Quantum Max Cut on a graph with 13 vertices and 24 edges

On 13 qubits, hᵢⱼ = (1 − SWAPᵢⱼ)/2 projects on a singlet. Bound the top eigenvalue λ of Σ hᵢⱼ over the 24 edges 1–2, 1–3, 1–6, 2–3, 2–8, 3–4, 4–5, 4–7, 4–9, 5–6, 5–8, 5–12, 6–7, 6–9, 7–8, 7–13, 8–9, 9–10, 10–11, 10–12, 10–13, 11–12, 11–13, 12–13.

Bounds are rounded outwards (lower ones down, upper ones up). Percentages come from the printed bounds, and the share of λ that the matching achieves is rounded down.

Any state's score bounds λ from below. A maximum cut, {1,4,6,8,10,12,13} | {2,3,5,7,9,11}, misses 1–6, 2–3, 10–12, 10–13, 12–13, and scores 19/2 as a product state. Singlets on the matching 1–6, 2–8, 4–9, 5–12, 7–13, 10–11 leave 1/4 on the other edges, and score 6 + 18/4 = 10.5.

From above, a star of d edges has Σh ≤ (d+1)/2, so the positive parts of 2⟨h⟩ − 1 form a fractional matching. Its dual, yᵢ + yⱼ ≥ 1 with y = 1/2 on every vertex, gives λ ≤ (24 + 6.5)/2 = 15.25.

Squares of Hermitian operators are nonnegative, and expand by h² = h and {hᵢⱼ, hᵢₖ} = (hᵢⱼ + hᵢₖ − hⱼₖ)/2. Images are under the 36 symmetries generated by (7 9)(10 13), (1 2)(6 8), (5 7)(12 13) and (1 3)(4 6).
  (10 − 3(h₄,₅ + h₅,₆ + h₅,₈) − 6h₅,₁₂)² = 100 − 33(h₄,₅ + h₅,₆ + h₅,₈) − 57h₅,₁₂ − 4.5(h₄,₆ + h₄,₈ + h₆,₈) − 9(h₄,₁₂ + h₆,₁₂ + h₈,₁₂), weight 3, 3 images
  (9 − 5h₁,₆ − 3(h₅,₆ + h₆,₇ + h₆,₉))² = 81 − 42.5h₁,₆ − 28.5(h₅,₆ + h₆,₇ + h₆,₉) − 7.5(h₁,₅ + h₁,₇ + h₁,₉) − 4.5(h₅,₇ + h₅,₉ + h₇,₉), weight 7, 3 images
  (5 − 3(h₁₀,₁₁ + h₁₁,₁₂ + h₁₁,₁₃))² = 25 − 12(h₁₀,₁₁ + h₁₁,₁₂ + h₁₁,₁₃) − 4.5(h₁₀,₁₂ + h₁₀,₁₃ + h₁₂,₁₃), weight 4
  (5 − 2(h₅,₁₂ + h₁₀,₁₂ + h₁₂,₁₃) − 3h₁₁,₁₂)² = 25 − 9(h₅,₁₂ + h₁₀,₁₂ + h₁₂,₁₃) − 12h₁₁,₁₂ − 2(h₅,₁₀ + h₅,₁₃ + h₁₀,₁₃) − 3(h₅,₁₁ + h₁₀,₁₁ + h₁₁,₁₃), weight 14, 3 images
  (3 − 2(h₁,₂ + h₁,₃ + h₂,₃))² = 9 − 6(h₁,₂ + h₁,₃ + h₂,₃), weight 50
The weighted sum is ≥ 0, with constant 3×3×100 + 3×7×81 + 4×25 + 3×14×25 + 50×9 = 4201. Dropping non-edges, each coefficient of −h should reach 299:
  1–2, 1–3, 2–3: 50×6 = 300
  1–6, 2–8, 3–4: 7×42.5 = 297.5, short by 1.5 each
  9 edges like 4–5: 3×33 + 7×28.5 = 298.5, short by 0.5 each
  5–12, 7–13, 9–10: 3×57 + 14×9 = 297, short by 2 each
  10–11, 11–12, 11–13: 4×12 + 2×14×3 + 14×12 = 300
  10–12, 10–13, 12–13: 4×4.5 + 2×14×9 + 14×2 = 298, short by 1 each
Since h ≤ 1, λ ≤ (4201 + 18)/299 < 14.1104.

Diagonalization certifies 12.4353 ≤ λ ≤ 12.4354. Measured from the lower end, the stars are 23% off and these squares 13%. At level k of a hierarchy, a semidefinite program finds the best sum of squares of degree-k polynomials in Paulis or swaps:
  Pauli level 1 (16 moments): λ ≤ 17.3649, 40% off
  swap level 1 (184 moments): λ ≤ 13.0692, 5.1% off
  Pauli level 2 (184 moments, 0.1 s): λ ≤ 12.6546, 1.8% off

Uncertified ⟨h⟩ at swap level 1 (in brackets, one of several top eigenstates, symmetrized), for one edge of each symmetry class: 0.50 (0.50) on 1–2, 0.65 (0.44) on 1–6, 0.55 (0.62) on 4–5, 0.66 (0.38) on 5–12, 0.52 (0.47) on 10–11, 0.39 (0.49) on 10–12. The relaxation puts 24.250 on the 78 pairs within {1…13}, where a total spin ≥ 1/2 allows (13 − 1)(13 + 3)/8 = 24. That constraint alone gives 13.0036, closing 10% of the gap.

Total spin 13/2 scores 0. For each lower total spin S, the top eigenvalue, and its bound from swap level 1 with ⟨hS²⟩ = S(S+1)⟨h⟩ imposed:
  S = 11/2, irrep [12,1], dimension 13 − 1 = 12: x/2 ≈ 3.596, where x² − 9x + 13 = 0; bound 3.604
  S = 9/2, irrep [11,2], dimension 78 − 13 = 65: 6.324; bound 6.644
  S = 7/2, irrep [10,3], dimension 286 − 78 = 208: 8.528; bound 9.104
  S = 5/2, irrep [9,4], dimension 715 − 286 = 429: 10.333; bound 10.968
  S = 3/2, irrep [8,5], dimension 1287 − 715 = 572: 11.676; bound 12.257
  S = 1/2, irrep [7,6], dimension 1716 − 1287 = 429: 12.435; bound 13.000
Only S = 1/2 has a bound reaching λ.

By the printed squares alone, the matching achieves 10.5/14.1104 ≥ 74.4% of λ.